Flux 0 or π in the t–J model on a chain with four-rings and five sites per cell

Spin-½ electrons move on an infinite one-dimensional lattice with sites A, B, C, D and E in each cell, and the operators c are projected so that no site is doubly occupied. Each cell's bonds, with the far end's cell offset in brackets, are of four types:
  α: A–C, A–D
  β: A–E
  γ: B–C, B–D
  δ: B–B(1)
Coordination numbers are 3 for A, 4 for B, 2 for C and D, and 1 for E.

  H = Σ_bonds [−t T_ij + J(S_i·S_j − (1/4) n_i n_j)],

with T_ij = Σ_σ (c†_iσ c_jσ + h.c.), n_i = n_i↑ + n_i↓ and S_i the spin at i. Here t = 1 and J = 0.2. In a second model t has the opposite sign on B–D, in every cell. Which has the lower ground-state energy per site e, at n = 1/10, 1/5, 2/5, 3/5 and 4/5 electrons per site?

Bounds are rounded outwards (lower ones down, upper ones up). Gaps come from the printed numbers.

Only the product of signs around a ring matters. The mean diagonal element of the k-th power of the matrix −t_ij sums closed walks of k steps. For k = 2 to 6 it is 2.4, 0, 12.8, 0 and 80.4 in the first model, and 2.4, 0, 9.6, 0 and 46.8 in the second, so rings of four sites tell them apart.

Lower bounds come from Anderson's argument. In a symmetry-averaged state equivalent terms have equal means, so one cell of H − μ Σ n_i has the same mean as any cluster operator h with the same total coefficient for each type of term. That mean is at least the lowest level of h over all particle numbers. The equivalent sites are C ~ D. In the second model the symmetries may change signs of c, so within a type a hopping on a reversed bond counts with a minus sign. The coefficients are optimized on the sites A0 B0 C0 E0 B1, and then on A0 B0 C0 D0 E0 A1 B1 C1 D1 E1, there with T_ij and S_i·S_j allowed on further pairs, in 3 s a point. Sites are named by position, so B1 is site B of cell 1. Upper bounds are from matrix-product states of bond dimension up to 56. The gap between the two is given relative to the energy that the upper bound gains over uncorrelated sites, filled at random.

For the first model at n = 2/5, with sites numbered from 1 as listed, the coefficients on five sites, at μ = −0.24, round to
  h = −2 T_13 − T_14 − 2 T_23 − T_25 + 0.4 S_1·S_3 + 0.2 S_1·S_4 + 0.4 S_2·S_3 + 0.2 S_2·S_5 − 0.1 n_1 n_3 − 0.05 n_1 n_4 − 0.1 n_2 n_3 − 0.05 n_2 n_5 + 0.24 n_1 + 0.45 n_2 − 0.21 n_5 + 0.48 n_3 + 0.24 n_4.
With 0, 1, 2, … electrons the lowest levels are about 0.00, −2.62, −3.571, −3.572, −2.60, 0.34. The proved minimum gives e ≥ [−3.5719 − 0.24 × 2]/5 ≥ −0.811.

The table's other lower bounds, including all those on 10 sites, come from separate certificates that are not shown. Unless stated otherwise, what follows uses the better lower bound in each row.
n | model | lower bound, 5 sites | lower bound, 10 sites | upper bound | uncorrelated sites | gap
1/10 | first | −0.293 | −0.293 | −0.262 | −0.001 | 12%
1/10 | second | −0.293 | −0.274 | −0.227 | −0.001 | 21%
1/5 | first | −0.528 | −0.497 | −0.463 | −0.002 | 7.4%
1/5 | second | −0.528 | −0.447 | −0.398 | −0.002 | 12%
2/5 | first | −0.811 | −0.732 | −0.698 | −0.010 | 4.9%
2/5 | second | −0.811 | −0.707 | −0.672 | −0.010 | 5.3%
3/5 | first | −0.833 | −0.735 | −0.701 | −0.022 | 5.0%
3/5 | second | −0.833 | −0.738 | −0.701 | −0.022 | 5.4%
4/5 | first | −0.624 | −0.536 | −0.501 | −0.038 | 7.6%
4/5 | second | −0.624 | −0.555 | −0.524 | −0.038 | 6.4%

The second energy minus the first lies, at
  n = 1/10: between −0.274 + 0.262 = −0.012 and −0.227 + 0.293 = 0.066, so these bounds do not decide. The trial energies differ by 0.035.
  n = 1/5: between −0.447 + 0.463 = 0.016 and −0.398 + 0.497 = 0.099, so the first model is lower.
  n = 2/5: between −0.707 + 0.698 = −0.009 and −0.672 + 0.732 = 0.06, so these bounds do not decide. The trial energies differ by 0.026.
  n = 3/5: between −0.738 + 0.701 = −0.037 and −0.701 + 0.735 = 0.034, so these bounds do not decide. The trial energies agree as printed.
  n = 4/5: between −0.555 + 0.501 = −0.054 and −0.524 + 0.536 = 0.012, so these bounds do not decide. The trial energies differ by −0.023.
The 5-site bound has no ring in it, so it cannot tell the models apart.